A moment bootstrap for the pair-hopping model on the honeycomb lattice at n = 2/3

Spin-½ electrons move on an infinite two-dimensional lattice with sites A and B in each cell. Each cell's bonds, with the far end's cell offset in brackets, are A–B, B–A(1,0), B–A(0,1). Each site has three bonds.

  H = Σ_bonds [−t T_ij − W P_ij] + Σ_sites U d_i,

with T_ij = Σ_σ (c†_iσ c_jσ + h.c.), n_i = n_i↑ + n_i↓, d_i = n_i↑ n_i↓ and P_ij = c†_i↑ c†_i↓ c_j↓ c_j↑ + h.c. Here t = 1, W = 2 and U = 2. There are n = 2/3 electrons per site, or 4/3 per cell, and e is the ground-state energy per site. Which families of operators raise the lower bound on e most?

Bounds on e are rounded outwards (lower ones down, upper ones up). Gaps and percentages come from the rounded bounds.

For any operators O_a, the matrix ⟨O_a† O_b⟩ is positive semidefinite. The expectation values (moments) of a ground state averaged over the symmetries of H obey this. So the least energy of all symmetric moments that do, and that have the given density, is a lower bound, which a sum of squares certifies. Sites are named by position, so B10 is site B of cell (1,0). The equation of motion
  [c↑(A11), H] = −[c↑(B01) + c↑(B10) + c↑(B11)] + 2 n↓(A11) c↑(A11) − 2 c†↓(A11) [c↓(B01) c↑(B01) + c↓(B10) c↑(B10) + c↓(B11) c↑(B11)]
suggests which O to try.

Positive density matrices on single bonds, kept throughout, give e ≥ −2.7749. At that optimum the amplitudes g = ⟨c†_i↑ c_j↑⟩ around a site have Σg² = 3 × 0.316² ≈ 0.300, above Pauli's limit ⟨n↑⟩(1 − ⟨n↑⟩) = 0.333 × 0.667 ≈ 0.222. Operators are taken from windows: those of radius 0 to 3, counted in bonds, around the sites A00 B00 hold 2, 6, 14 and 24 sites. Taking as O every c_i and c†_i in the largest window gives −2.5040. That optimum has Σg² = 3 × 0.2239² ≈ 0.150. The site is empty, spin up, spin down or doubly occupied with probabilities 0.6235, 0.0432, 0.0432 and 0.2901, for which Cauchy–Schwarz allows 0.0432(√0.6235 + √0.2901)² ≈ 0.076, so no state has these moments. Adding b_iσ = (2n_i,−σ − 1)c_iσ gives −2.0820. With windows of radius 0, 1, 2 and 3 this bound is −2.7749, −2.1362, −2.0961 and −2.0820.

Upper bounds come from trial states. Uncorrelated sites, filled at random so as to minimize just the on-site terms, have energy 0. A BCS state (on-site pair amplitudes up to 0.26) gives e ≤ −1.4552. Separate strips holding 11/12 of the bonds, in matrix-product states of bond dimension 120, give e ≤ −1.3793. A gap is the distance from a lower bound to −1.4552, relative to the energy 1.4552 gained over the uncorrelated sites.

Each round now tries every remaining family and keeps the best. One-site operators fill the window of radius 3, and the others that of radius 2, which has 15 bonds. Here a pair i, j is a bond; a triple i, j, k is any three connected sites; l is two bonds from i; ñ_i = n_i − 1; S is the spin. Adjoints and all spin components are included. The 4-site ρ is the density matrix of the sites A00 B00 A01 A10. A ground state also has ⟨[H, O]⟩ = 0, which is tried for number-conserving O of low degree whose equation needs no new moments. Trials above a size limit were skipped. Each entry is the rise of the rounded lower bound, in percent of the distance 0.6268 from −2.0820 to the upper bound, and 0 stands for anything under 0.05.
family | new moments at first | round 1 | round 2 | round 3 | round 4
{n_i, n_i², S_i, c†_i c_j} | 143 | 0 | 2.5 | 0.2 | not tried
{c_i c_i, c_i c_j} | 50 | 3.4 | 1.2 | 0.2 | 0.4
ñ_i c_j | 90 | 3.9 | 2.1 | 1.3 | not tried
S_i c_j | 120 | 1.4 | 2.2 | 1.9 | not tried
c†_i c_j c_j | 90 | 28.4 | 18.9 | kept | kept
ñ_i ñ_j | 12 | 0 | 0 | 0 | 0
{c†_i b_j, b†_i b_j} | 259 | 0 | 0 | 0 | not tried
S_i b_j | 120 | 2.7 | 2.8 | 0.4 | not tried
c†_i c_j c_k | 995 | 1.4 | 6.1 | 5.9 | kept
c†_i c_l | 110 | 0 | 0 | 0 | 0
ñ_i c_l | 190 | 0.4 | 2.8 | 4.5 | not tried
S_i c_l | 266 | 0.3 | 0.7 | 0.7 | not tried
4-site ρ | 195 | 34.9 | kept | kept | kept
⟨[H, O]⟩ = 0 | 0 | no equations | 0.1 | 0.1 | 0
Once 4-site ρ is in, the gain from c†_i c_j c_k grows from 1.4% to 6.1%. Once 4-site ρ is in, the gain from {n_i, n_i², S_i, c†_i c_j} grows from 0% to 2.5%. Most of what S_i b_j offered in round 2 is also supplied by c†_i c_j c_j.

In the ladder each row adds to those above it. The last columns are some uncertified means at one optimum. Sums and limits use their unrounded values.
added | moments | largest matrix | seconds for this solve alone | lower bound | gap | d_i | T_ij | P_ij | S_i·S_j | Σg² | its Cauchy–Schwarz limit
bonds only | 10 | 4 | <0.1 | −2.7749 | 91% | 0.219 | 1.265 | 0.439 | −0.171 | 0.300 | 0.167
c_i | 24 | 24 | <0.1 | −2.5040 | 72% | 0.290 | 0.896 | 0.580 | −0.065 | 0.150 | 0.076
b_i | 54 | 48 | <0.1 | −2.0820 | 43% | 0.232 | 0.770 | 0.463 | −0.065 | 0.111 | 0.155
4-site ρ | 249 | 48 | 0.3 | −1.8634 | 28% | 0.210 | 0.816 | 0.354 | −0.062 | 0.125 | 0.176
c†_i c_j c_j | 331 | 78 | 0.6 | −1.7448 | 20% | 0.221 | 0.744 | 0.357 | −0.059 | 0.104 | 0.166
c†_i c_j c_k | 1508 | 210 | 16 | −1.7081 | 17% | 0.220 | 0.743 | 0.345 | −0.053 | 0.104 | 0.167
{c_i c_i, c_i c_j} | 1542 | 210 | 15 | −1.7059 | 17% | 0.221 | 0.740 | 0.346 | −0.053 | 0.103 | 0.166
A spin with three neighbours has Σ_j S_i·S_j ≥ −1.25. In the row 'c_i', a site holds a spin with probability 0.086, which allows −0.108, yet the sum is −0.194. The later rows respect this to 0.01.

From the bound −1.7059 after round 4, leaving out c†_i c_j c_j costs 0.1154; c_i costs 0.0953; 4-site ρ costs 0.0675; c†_i c_j c_k costs 0.0379; b_i costs 0.0145; {c_i c_i, c_i c_j} costs 0.0022.

The gap 0.2507 of the best bound splits among the terms of H by the difference of their uncertified means:
term | coefficient per site | mean in the bound | in the best trial state | part of the gap
d_i | 2 | 0.2209 | 0.1808 | −0.080
T_ij | −1.5 | 0.7396 | 0.7803 | −0.061
P_ij | −3 | 0.3461 | 0.2154 | 0.392

Result: −1.7059 ≤ e ≤ −1.4552, a gap of 17%.